Delsarte–Yudin bounds for 90 axes on ℝP⁹ with the logarithmic repulsion −ln r

N = 90 undirected axes in ℝ¹⁰ act as classical particles. Two at an angle θ have the distance r = sin θ. The energy E sums −ln r over all 4005 pairs, and E₀ is its minimum.

Bounds are rounded outwards (lower ones down, upper ones up). Gaps come from the printed bounds, and shares of the gap are rounded so that they add up.

With t = cos²θ, a pair has f(t) = −½ ln(1 − t). The zonal polynomials of ℝP⁹ are P₁ = (10t − 1)/9, P₂ = (56t² − 24t + 1)/33, P₃ = (1344t³ − 1120t² + 210t − 5)/429, P₄ = (8448t⁴ − 10752t³ + 4032t² − 448t + 7)/1287, … By the addition theorem, each structure factor S_k = 1 + (1/45) Σ_pairs P_k(t) is a sum of squares. For h = Σ c_k P_k,
E = 4050 c₀ − 45 h(1) + Σ_pairs (f − h) + 45 Σ_(k≥1) c_k S_k,
so E₀ ≥ 4050 c₀ − 45 h(1) if h ≤ f and c₁, c₂, … ≥ 0.

Where should h touch f? The uniform moments are ⟨t^j⟩ = 1/10, 1/40, 1/112, … If S₁ to S_m vanished, a particle's 89 partners would have Σ t^j = 90⟨t^j⟩ − 1 = 8, 5/4, −11/56, … up to j = m. Rule m, the Gauss or Radau quadrature for these sums, puts w partners at each root t of a polynomial. As f's derivatives are nonnegative, its Hermite interpolant there is an h ≤ f. Each has c_k ≥ 0, and proves E₀ ≥ 45 Σ w f. The last column is the rule's own 1 + Σ w P_(m+1)(t), which no real configuration can make negative. All entries are calculated from the unrounded t and w.
m | polynomial | t (w) | f(t) | lower bound | S_(m+1)
1 | 89t − 8 | 0.090 (89) | 0.04709 | 188.60 | −0.90
2 | t(32t − 5) | 0 (37.8), 5/32 (51.2) | 0, 0.08495 | 195.723 | 1.2
At m = 3, 196t² + 114t − 13 has a root outside (0, 1). Rule 2 has S₄ = 1.2, S₅ = 0.74, S₆ = 1.2, S₇ = 0.91, S₈ = 1.0, and nothing negative up to k = 14, so by duality those degrees add nothing.

For an explicit h of degree 2, round the nodes to 0, 0.15, 0.15 (doubled where h is tangent). Calculated unrounded and shown to 7 decimals, f's divided differences are
order 0: 0, 0.0812595, 0.0812595
order 1: 0.5417298, 0.5882353
order 2: 0.3100369
h = 0.5417298t + 0.3100369t(t − 0.15)
= 0.4952242t + 0.3100369t²
= 0.0572733 + 0.5652875 P₁ + 0.1827003 P₂.
Here f − h = t(t − 0.15)² f⁽³⁾(ξ)/6 ≥ 0, h(1) = 0.8052611 and E₀ ≥ 195.72.

The best of 275 numerical descents has, numerically, 90 inequivalent sites, with t from 0 to 0.272. Its verified energy gives 195.723 ≤ E₀ ≤ 196.015. Random positions average 234.79, so the correlation energy (the amount that the upper bound saves) is 38.78. Relative to the correlation energy, the gap is 19% at degree 1 and 0.75% at 2.

Of the remaining gap of 0.292, Σ (f − h) supplies 94.1% (all shares are uncertified, and from unrounded values). Here the trial's pairs are assigned to the relaxed optimum's nearest shell in t:
r | partners, relaxed | partners, trial | share of gap
0.919 | 51.2 | 44.24 | 52.9%
1.000 | 37.8 | 44.76 | 41.2%
The S_k supply 5.9%. Forbidding P_k at degree 2 adds the last column to the relative gap. A 0 means zero within the solvers' tolerance.
k | c_k | relaxed S_k | trial S_k | share of gap | loss
1 | 0.566 | 0 | 6.1×10⁻⁶ | 0.1% | 505%
2 | 0.184 | 0 | 0.0021 | 5.8% | 18%

No slack term can exceed the gap, so a ground state has every r ≥ 0.39 (by interval bounds on the last f − h; the trial's least is 0.853) and S₁ ≤ 0.292/(45c₁) ≤ 0.012.